The critical coupling of a confined well in three dimensions

A particle in three dimensions is kept in r < 1, with ψ = 0 at r = 1. It has H = p² − λv, with ħ = 1 and v = (1 − r)². Enclose the coupling λ₁ above which it has a negative level.

Bounds are rounded outwards (lower ones down, upper ones up), and β is rounded up. Gaps and percentages come from the rounded numbers as printed.

The lowest state f is radial. Here ∇²f = f″ + 2f′/r, with weight r². The wall sets f(1) = 0. Let G invert f ↦ −∇²f; here Grⁿ = (1 − rⁿ⁺²)/((n + 2)(n + 3)). Then 1/λ₁ is the top eigenvalue of the positive Birman–Schwinger operator K = Gv. The trace of K is (Gv)(0) = 1/6 − 1/6 + 1/20 = 1/20, so λ₁ ≥ 20.

For f > 0 and g = Kf, −∇²g = vf, so Barta's inequality and the Rayleigh quotient of g give inf f/g ≤ λ₁ ≤ ∫vfg/∫vg². Integrals use ∫rⁿ = 1/(n + 3) with the weight.

With f = 1, vf = 1 − 2r + r² and g = (1/60)h, where h = 3 − 10r² + 10r³ − 3r⁴.
  (1 − r)(3 + 3r − 7r² + 3r³)(f/g − 20) = 200r² − 200r³ + 60r⁴ = 50r²(r − 2)² + 10r⁴ ≥ 0
  ∫vfh = 1 − 3/2 − 7/5 + 5 − 33/7 + 2 − 1/3 = 11/210
  ∫vh² = 3 − 9/2 − 51/5 + 30 − 14 − 38 + 214/3 − 58 + 289/11 − 13/2 + 9/13 = 211/2145
So λ₁ ≥ 20 and λ₁ ≤ 60·(11/210)/(211/2145) = 47190/1477 < 32.0.

By the trace, K's other eigenvalues are at most 1/20 − 1477/47190 ≤ 0.019 = β. This f has ∫vf² = 1/3 − 1/2 + 1/5 = 1/30, and Temple's inequality for K gives λ₁ ≥ (∫vfg − β∫vf²)/(∫vg² − β∫vfg) = (11/12600 − 0.019·(1/30))/(211/7722000 − 0.019·(11/12600)) > 22.3.

So 22.3 ≤ λ₁ ≤ 32.0, a gap of 31% of λ₁ itself. Numerically (uncertified) λ₁ ≈ 30.93. On the same scale the lower bounds 20.0, 20.0 and 22.3 miss it by 35%, 35% and 28%, and the upper by 3.5%.